A three-state model of the C5–C6 spin correlation in 1,4-azaborine, bounded by hand

1,4-Azaborine, C₄H₆BN, is the planar ring NH–CH–CH–BH–CH–CH, numbered 1 to 6 in that order. The ring atoms lie on a circle in the yz plane, with z pointing from its centre to N1 and numbers increasing from +z towards +y, and outside bonds are radial. Its bonds, and their symmetric copies, are N1–C2 = 1.36, C2–C3 = 1.37, C3–B4 = 1.53, N–H = 1.01, C–H = 1.09 and B–H = 1.19 Å. Take the Coulomb Hamiltonian Ĥ of 6 π electrons (36 more are frozen) in 6 orbitals: π₁² π₂² π₃² of Hartree–Fock (RHF) in cc-pVDZ, and the 3 virtual π combinations closest to the STO-3G space. A is the C5–C6 spin correlation, the scalar product of the π spins on the two atoms, averaged over its C₂v images. Atomic orbitals are the valence STO-3G functions, projected on the active orbitals and Löwdin-orthogonalized.

Keep only the RHF determinant Φ and the normalized parts π₂² → π₅² of ĤΦ and π₃ → π₄ of AΦ. In that order, rounding defines a finite model. With rows separated by semicolons, the energy above Φ's, in 0.01 Eh, is
H = [0, 8, 0; 8, 75, 0; 0, 0, 36],
and A = −0.2494 + 0.01B, with
B = [0, 9, 10; 9, 24, 0; 10, 0, 2].
Enclose ⟨B⟩ in the lowest eigenvector ψ of H, whose eigenvalue is E₀. Bounds are rounded outwards.

The bounds on s² and 2sΔ, and the second proof's energy U, are rounded up before they are used. Widths and the percentage come from the printed numbers.

Without its first row and column, H has Gershgorin discs that start at 75 and 36. By interlacing, its second eigenvalue is at least β = 36. The discs of B give −19 ≤ B ≤ 33. A trial vector with mean energy U and variance σ² is within an angle of ψ whose sine s obeys s² ≤ σ²/(σ² + (β − U)²). If B has mean b and variance Δ² in it, splitting ψ along and across it gives b − 2sΔ − s²(b + 19) ≤ ⟨B⟩ ≤ b + 2sΔ + s²(33 − b).

Φ itself has U = b = 0, σ² = 8² = 64 and Δ² = 9² + 10² = 181. So s² ≤ 64/(64 + 36²) ≈ 0.0471, 2sΔ ≤ 5.84, and ⟨B⟩ lies in [−7, 8].

First-order perturbation theory gives (1, −8/75, 0/36), and 20 times that rounds to v = (20, −2, 0). Then v·v = 404, Hv = (−16, 10, 0) and Bv = (−18, 132, 200), so U = −340/404 ≈ −0.841584, σ² = 356/404 − U² ≈ 0.17292, b = −624/404 ≈ −1.545 and Δ² = 57748/404 − b² ≈ 140.6. So s² ≤ 0.17292/(0.17292 + 36.842²) ≈ 0.000128, 2sΔ ≤ 0.269, and ⟨B⟩ lies in [−1.82, −1.27].

Correcting each entry but the first by its residual over H_ii − U gives (20, −2 − 8.3/75.8, 0/36.8), and 5 times that rounds to v = (100, −11, 0). Then v·v = 10121, Hv = (−88, −25, 0) and Bv = (−99, 636, 1000), so U = −8525/10121 ≈ −0.842308, σ² = 8369/10121 − U² ≈ 0.11741, b = −16896/10121 ≈ −1.669 and Δ² = 1414297/10121 − b² ≈ 137.0. So s² ≤ 0.11741/(0.11741 + 36.842²) ≈ 8.65×10⁻⁵, 2sΔ ≤ 0.218, and ⟨B⟩ lies in [−1.89, −1.44].

Correcting each entry but the first by its residual over H_ii − U gives (100, −11 + 34.3/75.8, 0/36.8), and 5 times that rounds to v = (500, −53, 0). Then v·v = 252809, Hv = (−424, 25, 0) and Bv = (−477, 3228, 5000), so U = −213325/252809 ≈ −0.84381885, σ² = 180401/252809 − U² ≈ 0.0015559, b = −409584/252809 ≈ −1.620 and Δ² = 35647513/252809 − b² ≈ 138.4. So s² ≤ 0.0015559/(0.0015559 + 36.844²) ≈ 1.15×10⁻⁶, 2sΔ ≤ 0.0253, and ⟨B⟩ lies in [−1.646, −1.594].

A second proof needs no gap. If H + λB − L is positive, its mean in ψ gives λ⟨B⟩ ≥ L − E₀ ≥ L − U, with U = −0.84381 from the last v. Each L is just under the lowest eigenvalue of H + λB, found numerically, at the best of 12 round λ of each sign. For λ = 0.005 and L = −0.852 that matrix is [0.852, 8.045, 0.05; 8.045, 75.972, 0; 0.05, 0, 36.862]. Eliminating from the last row up, exactly but shown rounded, leaves [0.851932, 8.045; 8.045, 75.972], and finally 0.851932 − 8.045²/75.972 ≈ 1×10⁻⁵. All pivots are positive, so ⟨B⟩ ≥ (−0.852 + 0.84381)/0.005 = −1.638.

For λ = −0.002 and L = −0.84063 that matrix is [0.84063, 7.982, −0.02; 7.982, 75.79263, 0; −0.02, 0, 36.83663]. Eliminating from the last row up, exactly but shown rounded, leaves [0.840619, 7.982; 7.982, 75.79263], and finally 0.840619 − 7.982²/75.79263 ≈ 5×10⁻⁶. All pivots are positive, so ⟨B⟩ ≤ (−0.84063 + 0.84381)/(−0.002) = −1.59.

The two intervals are about equally wide. Together they put ⟨B⟩ in [−1.638, −1.594], and this model's ⟨A⟩ in [−0.26578, −0.26534]. Diagonalization (uncertified) gives E₀ = −0.84384, a second eigenvalue of 36.0 against β = 36, and ⟨B⟩ = −1.614, of whose size the width is 2.7%. With all ¹A₁ states of these orbitals, ⟨A⟩ would be −0.334; the bounds cover neither the truncation nor the rounding.